An exciton in a spherical nanocrystal with an ionized acceptor

An electron (1) and a hole (2) have the mass ratio m₂/m₁ = 9. In excitonic units, without image forces, H = −0.45∇₁² − 0.05∇₂² + 1/r₁ − 1/r₂ − 1/r₁₂, in the continuum ball r < 1.5, with ψ = 0 at its wall. Enclose E, the lowest L = 0 level.

Bounds are rounded outwards (lower ones, floors and orbital energies down, and upper ones and Ritz values up). Gaps and differences come from the printed numbers.

With T₁ and T₂ the kinetic terms, 0.4T₁ + 0.04T₂ − 1/r₁₂ is hydrogen-like with 1/μ = 0.364, so it's at least −μ/2 ≥ −1.374. The rest, with 0.6T₁ and 0.96T₂, has independent particles. Their orbitals, bounded by local energies and named as in hydrogen, put floors under the first levels. The last column is an estimate from above, from the largest basis below.
level | orbitals | their energies | floor | Ritz value
1 | 1s 1s | 2.656, −5.209 | −3.927 | −3.014
2 | 1s 2s | 2.656, −1.299 | −0.017 | 0.810
3 | 2s 1s | 6.706, −5.209 | 0.123 | 2.002
4 | 1s 3s | 2.656, −0.335 | 0.947 | 2.673
5 | 2p 2p | 3.622, −1.301 | 0.947 | 2.974
Given a floor ρ under level 2, Temple's inequality is E ≥ ⟨H⟩ − variance/(ρ − ⟨H⟩) for ⟨H⟩ < ρ. Lehmann's method optimizes it, and can use any later floor that exceeds the previous level's Ritz value, as at level 2.

Let x₁, x₂ and x₁₂ be the distances in units of the radius. Trial functions are (1 − x₁)(1 − x₂) times a polynomial Q in them.
Q = 1 has, in the unit ball, ⟨−½∇₁²⟩ = 5, ⟨−½∇₂²⟩ = 5, ⟨1/x₁⟩ = 5/2, ⟨1/x₂⟩ = 5/2 and ⟨1/x₁₂⟩ = 25/14. In H these count 0.4, 2/45, 2/3, −2/3 and −2/3 times. So ⟨H⟩ ≈ 2.0000 + 0.2222 + 1.6667 − 1.6667 − 1.1905, and E ≤ 1.032. That is above the floor −0.017, so Temple's bound is void.
Q = −1 + x₂ has ⟨−½∇₁²⟩ = 5, ⟨−½∇₂²⟩ = 7, ⟨1/x₁⟩ = 5/2, ⟨1/x₂⟩ = 7/2 and ⟨1/x₁₂⟩ = 133/66. So ⟨H⟩ ≈ 2.0000 + 0.3111 + 1.6667 − 2.3333 − 1.3434, and E ≤ 0.302. That is above the floor −0.017, so Temple's bound is void.
Q = −1 + 3x₂ − 2x₂² has ⟨−½∇₁²⟩ = 5, ⟨−½∇₂²⟩ = 24, ⟨1/x₁⟩ = 5/2, ⟨1/x₂⟩ = 6 and ⟨1/x₁₂⟩ = 29/13. So ⟨H⟩ ≈ 2.0000 + 1.0667 + 1.6667 − 4.0000 − 1.4872, and E ≤ −0.753. With variance 11.42, Temple subtracts 11.42/0.7368: E ≥ −16.3, which is weaker than level 1's floor.

All Q up to a given degree, with gaps relative to ⟨1/r₁₂⟩ ≈ 1.61:
degree | functions | level whose floor is used | Lehmann lower | Ritz upper | relative gap | seconds, given the integrals
0 | 1 | – | no bound | 1.032 | – | 0.003
1 | 4 | 2 | −114 | 0.0 | 71 | 0.006
2 | 10 | 2 | −9.2 | −1.0 | 5.1 | 0.007
3 | 20 | 2 | −6.7 | −1.9 | 3.0 | 0.007
4 | 35 | 2 | −5.9 | −2.52 | 2.1 | 0.009
5 | 56 | 2 | −4.8 | −2.84 | 1.2 | 0.009
7 | 120 | 2 | −3.16 | −3.005 | 0.096 | 0.02
9 | 220 | 2 | −3.0184 | −3.0144 | 0.0025 | 0.04
The first of these printed bounds to beat the floor −3.927 is at degree 7.

At degree 5, keeping only some powers of x₁₂, with the best Ritz value standing for E:
powers | functions | Lehmann | Ritz | E − Lehmann | Ritz − E
0 only | 21 | −5.0 | −2.83 | 2.0 | 0.18
0, 2, 4 | 34 | −5.0 | −2.83 | 2.0 | 0.18
0, 1 | 36 | −4.9 | −2.84 | 1.9 | 0.17

The best function's kinetic energies are 1.984 and 5.019, and the central charge contributes 1.609 and −10.01 (uncertified). As the radius varies:
radius | lower | upper
0.9 | 0.55508 | 0.55515
1.2 | −1.89005 | −1.88967
1.5 | −3.0184 | −3.0144
1.8 | −3.660 | −3.622
So E changes sign between 0.9 and 1.2.